Free energy of the spin-½ Heisenberg antiferromagnet on the square lattice with two types of bond at T = 5

The infinite square lattice has sites A and B in each cell (x,y). With a bare letter meaning cell 0, the bonds of type 1 are the translates of A–A(0,1), A–B and B–B(0,1); those of type 2 are the translates of A–B(−1,0). Each site has Pauli matrices σ = (X, Y, Z), and H is the sum of σᵢ·σⱼ over bonds of type 1 and (1/2) σᵢ·σⱼ over bonds of type 2. Bound f = −T ln tr e^(−H/T) per site.

Bounds are rounded outwards (lower ones down, upper ones up). Gaps and their scale Δ come from the printed numbers, and Δ is rounded up.

Cover the lattice with copies of a tile of N sites. The product of their Gibbs states gives Nf ≤ −T ln tr e^(−H_tile/T) + ⟨cut bonds⟩ (Gibbs–Bogoliubov).

The tile 1 = A, 2 = B has these levels.
total spin 0: −3
total spin 1: 1
The trace is e^(3/5) + 3e^(−1/5) ≈ 4.2783, and the cut bonds average zero, so f ≤ −3.6338.

The tile 1 = A(0,−1), 2 = B(0,−1), 3 = A, 4 = B, repeated by (1,0) and (0,2), has these levels.
total spin 0: −8, 0
total spin 1: −4, 0 (×2)
total spin 2: 4
The trace is e^(8/5) + 3e^(4/5) + 7 + 5e^(−4/5) ≈ 20.876, so f ≤ −3.7982.

The tile 1 = A(0,−1), 2 = B(0,−1), 3 = A, 4 = B, 5 = A(0,1), 6 = B(0,1), repeated by (1,0) and (0,3), has these levels.
total spin 0: the characteristic polynomial has the factor E³ + 15E² + 27E − 51, and the levels are −12.518, −5, −3.611, −1, 1.128
total spin 1: the characteristic polynomial has the factor E⁴ + 10E³ − 8E² − 138E + 7, and the levels are −9.241, −2 − √17, −5, −4.296, −3, 0.051, 1, −2 + √17, 3.486
total spin 2: −3, 1 (×2), 3, 5
total spin 3: 7
With them unrounded, the trace is e^(2.50) + 3e^(1.85) + 3e^(1.22) + 4e^(1) + 3e^(0.86) + … ≈ 101.469, so f ≤ −3.8497.

These are the bounds from the tiles found to keep the most squared coupling, with times that leave out that search.
N | bonds kept | f ≤ | time
2 | 1 of 4 | −3.6338 | <0.01 s
4 | 4 of 8 | −3.7982 | <0.01 s
6 | 7 of 12 | −3.8497 | 0.01 s
8 | 10 of 16 | −3.8756 | 0.02 s
10 | 13 of 20 | −3.8911 | 0.1 s
12 | 16 of 24 | −3.9014 | 1 s

Now order the sites by y, then x, then letter. Give each a shield, a few earlier sites, and let h be its bonds to earlier sites. By strong subadditivity, f is at least the mean over sites of ⟨h⟩ − T[S(site and shield) − S(shield)]. Each term alone is at least −T ln λmax(R), where R is e^(−h/T) traced over the site.
A has the earlier neighbours B(−1,0), A(0,−1), and R has eigenvalues 2.037, 2.218 (×3). Its shield then grows by B(0,−1), A(1,−1), B(1,−1), A(−1,0).
B has the earlier neighbours A, B(0,−1), and R has eigenvalues 2.000, 2.377 (×3). Its shield then grows by A(1,−1), B(1,−1), B(−1,0), A(2,−1).
So −(5/2) ln(2.218 × 2.377) gives f ≥ −4.16. The Markov entropy decomposition instead minimizes that mean over density matrices that agree wherever their images under H's symmetries overlap, with shields grown to k sites. Its gap to the best tiling's f ≤ −3.9014 is given relative to Δ = 0.545, the most that the best lower bound lets f lie below −T ln 2.
k | unknown averages | f ≥ | gap/Δ | time
2 | 5 | −4.1424 | 44% | 0.1 s
3 | 10 | −4.0192 | 22% | 0.1 s
4 | 45 | −4.0133 | 21% | 0.2 s
5 | 157 | −4.0118 | 20% | 1 s
6 | 569 | −4.0106 | 20% | 8 s

These are some uncertified averages in the density matrices that attain those bounds, with a dash where none of them holds the sites.
average | k = 2 | k = 3 | k = 6
⟨XX⟩ on A, A(0,1) | −0.271 | −0.239 | −0.236
⟨XX⟩ on A, B | −0.277 | −0.237 | −0.233
⟨XX⟩ on A, B(−1,0) | −0.198 | −0.124 | −0.105
⟨ZZ⟩ on A, B(0,−1) | 0.333 | 0.095 | 0.078
⟨ZZ⟩ on B(−1,0), A(0,−1) | 0.314 | 0.077 | 0.039
⟨ZZ⟩ on B(−1,0), B(0,−1) | – | −0.218 | −0.013

For comparison, the high-temperature series −T ln 2 − (39/16)T⁻¹ − (25/16)T⁻² + (289/128)T⁻³ is no bound. It is set beside the bounds on f here.
T | k = 5 ≥ | tiles ≤ | series
20 | −13.989 | −13.966 | −13.988
10 | −7.191 | −7.142 | −7.189
5 | −4.012 | −3.901 | −3.998
5/2 | −2.869 | −2.585 | −2.813
5/4 | −2.821 | −2.246 | −2.660